A moment bootstrap for the attractive Hubbard model on the square bilayer at n = 1

Spin-½ electrons move on an infinite two-dimensional lattice with sites A and B in each cell. Each cell's bonds, with the far end's cell offset in brackets, are of two types:
  α: A–A(1,0), B–B(1,0), A–A(0,1), B–B(0,1)
  β (between the layers): A–B
Each site has five bonds.

  H = −Σ_bonds t T_ij + Σ_sites (U/2) q_i²,

with T_ij = Σ_σ (c†_iσ c_jσ + h.c.) and q_i = n_i − 1. Here t = 1 and U = −4. There is n = 1 electron per site, and e is the ground-state energy per site. Which families of operators raise the lower bound on e most?

Bounds on e are rounded outwards (lower ones down, upper ones up). Gaps and percentages come from the rounded bounds.

For any operators O_a, the matrix ⟨O_a† O_b⟩ is positive semidefinite. The expectation values (moments) of a ground state averaged over the symmetries of H, particle–hole included, obey this. So the least energy of all symmetric moments that do, and that have the given density, is a lower bound, which a sum of squares certifies. Sites are named by position, so B10 is site B of cell (1,0). The equation of motion
  [c↑(A11), H] = −[c↑(A01) + c↑(A10) + c↑(B11) + c↑(A12) + c↑(A21)] − 4(n↓(A11) − ½) c↑(A11)
suggests which O to try.

Positive density matrices on single bonds, kept throughout, give e ≥ −6.0991. At that optimum the amplitudes g = ⟨c†_i↑ c_j↑⟩ around a site have Σg² = 5 × 0.4903² ≈ 1.202, above Pauli's limit ⟨n↑⟩(1 − ⟨n↑⟩) = 0.500 × 0.500 ≈ 0.250. Operators are taken from windows: those of radius 0 to 2, counted in bonds, around the sites A00 B00 hold 2, 10 and 26 sites. Taking as O every c_i and c†_i in the largest window gives −3.9362. That optimum has Σg² = 4 × 0.2085² + 0.1798² ≈ 0.206. The site is empty, spin up, spin down or doubly occupied with probabilities 0.47724, 0.02276, 0.02276 and 0.47724, for which Cauchy–Schwarz allows 0.02276(√0.47724 + √0.47724)² ≈ 0.043, so no state has these moments. Adding b_iσ = (2n_i,−σ − 1)c_iσ gives −3.2846. With windows of radius 0, 1 and 2 this bound is −6.0991, −3.4495 and −3.2846.

Upper bounds come from trial states. Uncorrelated sites, filled at random so as to minimize just the on-site terms, have energy −2. A BCS state (on-site pair amplitudes up to 0.32) gives e ≤ −2.9533. Separate strips holding 4/5 of the bonds, in matrix-product states of bond dimension 50, give e ≤ −2.8266. A gap is the distance from a lower bound to −2.9533, relative to the energy −2 + 2.9533 = 0.9533 gained over the uncorrelated sites.

Each round now tries every remaining family and keeps the best. One-site operators fill the window of radius 2, and the others that of radius 1, which has 13 bonds. Here a pair i, j is a bond; l is two bonds from i; S is the spin. Adjoints and all spin components are included. The 4-site ρ is the density matrix of the sites A00 B00 A01 B01. A ground state also has ⟨[H, O]⟩ = 0, which is tried for number-conserving O of low degree whose equation needs no new moments. Each entry is the rise of the rounded lower bound, in percent of the distance 0.3313 from −3.2846 to the upper bound, and 0 stands for anything under 0.05.
family | new moments at first | round 1 | round 2 | round 3 | round 4 | round 5 | round 6
{n_i, n_i², S_i, c†_i c_j} | 100 | 0 | 0.1 | 0 | 0 | 0 | 0
{c_i c_i, c_i c_j} | 37 | 0 | 0 | 0 | 0 | 0.1 | 0
q_i c_j | 50 | 4.3 | kept | kept | kept | kept | kept
S_i c_j | 62 | 3.8 | 1.8 | 0.7 | 1.5 | kept | kept
c†_i c_j c_j | 49 | 1.2 | 5.6 | kept | kept | kept | kept
{c†_i b_j, b†_i b_j} | 138 | 0 | 0 | 0 | 0 | 0 | 0
q_i b_j | 50 | 3.0 | 3.1 | 1.0 | 1.4 | 0.7 | 0.6
c†_i c_l | 81 | 0 | 0 | 0.1 | 0 | 0 | 0
S_i c_l | 125 | 0.5 | 0.8 | 1.1 | kept | kept | kept
4-site ρ | 160 | 0 | 0.2 | 0.3 | 0.3 | 0.4 | 0.3
⟨[H, O]⟩ = 0 | 0 | no equations | no equations | no equations | no equations | 1.4 | kept
Once q_i c_j is in, the gain from c†_i c_j c_j grows from 1.2% to 5.6%. Once S_i c_j is in, the gain from ⟨[H, O]⟩ = 0 grows from 0% to 1.4%. Most of what q_i b_j offered in round 2 is also supplied by c†_i c_j c_j.

In the ladder each row adds to those above it. The last columns are some uncertified means at one optimum. Sums and limits use their unrounded values.
added | moments | largest matrix | seconds for this solve alone | lower bound | gap | q_i² | T_ij on α | T_ij on β | S_i·S_j on α | S_i·S_j on β | Σg² | its Cauchy–Schwarz limit
bonds only | 13 | 4 | <0.1 | −6.0991 | 330% | 0.598 | 1.961 | 1.961 | −0.301 | −0.301 | 1.202 | 0.240
c_i | 20 | 26 | <0.1 | −3.9362 | 103% | 0.954 | 0.834 | 0.719 | −0.034 | −0.029 | 0.206 | 0.043
b_i | 35 | 52 | <0.1 | −3.2846 | 35% | 0.739 | 0.739 | 0.656 | −0.091 | −0.084 | 0.164 | 0.193
q_i c_j | 85 | 78 | <0.1 | −3.2702 | 33% | 0.728 | 0.746 | 0.644 | −0.081 | −0.079 | 0.165 | 0.198
c†_i c_j c_j | 151 | 104 | 0.2 | −3.2517 | 31% | 0.708 | 0.754 | 0.655 | −0.065 | −0.070 | 0.169 | 0.207
S_i c_l | 330 | 144 | 0.5 | −3.2481 | 31% | 0.707 | 0.751 | 0.662 | −0.068 | −0.072 | 0.168 | 0.207
S_i c_j | 432 | 170 | 0.8 | −3.2431 | 30% | 0.705 | 0.754 | 0.651 | −0.039 | −0.029 | 0.168 | 0.208
⟨[H, O]⟩ = 0 | 432 | 170 | 0.9 | −3.2384 | 30% | 0.689 | 0.768 | 0.649 | −0.043 | −0.030 | 0.174 | 0.214
q_i b_j | 548 | 196 | 1 | −3.2365 | 30% | 0.686 | 0.770 | 0.650 | −0.042 | −0.030 | 0.174 | 0.215
all the others at once | 1091 | 197 | 4 | −3.2357 | 30% | 0.685 | 0.771 | 0.647 | −0.042 | −0.030 | 0.175 | 0.216
A spin with five neighbours has Σ_j S_i·S_j ≥ −1.75. In the row 'c_i', a site holds a spin with probability 0.046, which allows −0.081, yet the sum is −0.166. The later rows respect this to 0.01.

From the bound −3.2365 after round 6, leaving out c_i costs 0.2074; b_i costs 0.1290; q_i c_j costs 0.0186; c†_i c_j c_j costs 0.0128; S_i c_j costs 0.0069; S_i c_l costs 0.0046; ⟨[H, O]⟩ = 0 costs 0.0044; q_i b_j costs 0.0019.

The gap 0.2824 of the best bound splits among the terms of H by the difference of their uncertified means:
term | coefficient per site | mean in the bound | in the best trial state | part of the gap
q_i² | −2 | 0.685 | 0.700 | −0.030
T_ij on α bonds | −2 | 0.771 | 0.622 | 0.298
T_ij on β bonds | −0.5 | 0.647 | 0.619 | 0.014

Result: −3.2357 ≤ e ≤ −2.9533, a gap of 30%.